The low levels of LiH₄⁶⁺ as a piece of the triangular lattice

Nuclei 1–5, of charges 1, 1, 3, 1, 1, are fixed in the xy plane at (0,2), (1,1), (2,0), (3,1) and (4,2), with x in units of 0.75 and y in units of 0.75√3. An electron in ℝ³, at distances r₁, …, r₅ from them, has H = −½Δ − 1/r₁ − 1/r₂ − 3/r₃ − 1/r₄ − 1/r₅ in atomic units. Which levels lie below −2.31125, and in what order?

Bounds are rounded outwards (lower ones down, upper ones up). Gaps come from the printed bounds, as does the estimate's percentage error, which is rounded down.

The point group C₂v makes the sites within {1,5} and {2,4} equivalent. Its 4 symmetry sectors are named here by a function that belongs to each, about the centroid, (s) being the invariant one. The second level of (s) is called 2(s). One s orbital on each of the 5 sites spans 3×(s) and 2×(x), and the 15 p orbitals span 5×(s), 5×(x), 3×(z) and 2×(xz).

Charge 3 alone has shells at −9/2, −9/8 and −1/2, and the others add −2.00 at its site. First-order perturbation theory within each shell is uncertified, and its states needn't resemble the true ones. Matched to each sector's levels by rank, it puts 1(s) near −6.499, 2(s) near −3.541, 1(x) near −2.881, 1(z) near −2.751, 3(s) near −2.406, 4(s) near −2.015 and 2(x) near −1.907.

By Birman–Schwinger, the levels below −(2.15)²/2 are as many as the eigenvalues above 2.15 of Σ ZᵢPᵢₙ/n, where Zᵢ is site i's charge and Pᵢₙ projects on its shell n of Sturmians (hydrogen orbitals with exponent 2.15) in the inner product of −½Δ + 2.31125. Past shell N, replacing 1/n by 0 can only lower that count, and by 1/(N+1) only raise it. The larger count is finite once 7/(N+1) < 2.15, from N = 3 on. Interval arithmetic gives these numbers of levels in each sector, and of states in all:
N | (s) | (x) | (z) | others | states | time
2 | ≥2 | ≥0 | ≥0 | ≥0 | ≥2 | 10 ms
3 | 2–7 | 1–3 | 0–2 | 0 | 3–12 | 40 ms
4 | 2–5 | 1–3 | 1 | 0 | 4–9 | 60 ms
6 | 4 | 2 | 1 | 0 | 7 | 0.1 s
So exactly 7 states, not counting spin, lie below −2.31125.

Moving the exponent from 2.15 until a count changes encloses each level E.
level | N=4 (0.3 s) | N=8 (0.7 s) | N=12 (4.9 s) | functions | last gap/(−E)
1(s) | [−7.44, −5.56] | [−6.71, −6.26] | [−6.60, −6.43] | 931 | 3%
2(s) | [−4.21, −3.69] | [−4.057, −3.965] | [−4.035, −4.003] | 931 | 0.8%
3(s) | [−2.97, −2.22] | [−2.759, −2.692] | [−2.742, −2.723] | 931 | 0.7%
4(s) | [−2.87, −2.07] | [−2.59, −2.43] | [−2.545, −2.486] | 931 | 2%
1(x) | [−3.53, −2.97] | [−3.413, −3.382] | [−3.4056, −3.3979] | 889 | 0.2%
2(x) | [−2.84, −1.99] | [−2.615, −2.555] | [−2.602, −2.586] | 889 | 0.6%
1(z) | [−3.1, −2.6] | [−2.967, −2.931] | [−2.9597, −2.9523] | 733 | 0.3%
Of 14 pairs of levels in different sectors, these columns order 7, 13 and 14. N = 12 proves 1(s) < 2(s) < 1(x) < 1(z) < 3(s) < 2(x) < 4(s).

The first excitation, to 2(s), costs between 2.39 and 2.60. The first-order estimate wrongly puts 4(s) below 2(x). The estimate −1.907 for 2(x) is at least 26% too high.

With all lengths times 0.5, N = 12 gives 1(s) in [−8.721, −8.681], 2(s) in [−5.490, −5.465], 1(x) in [−4.6933, −4.6892], 1(z) in [−4.0281, −4.0262], 3(s) in [−3.4403, −3.4340], 2(x) in [−2.9551, −2.9485] and 4(s) in [−2.938, −2.909]. So these levels have the same order at both sizes.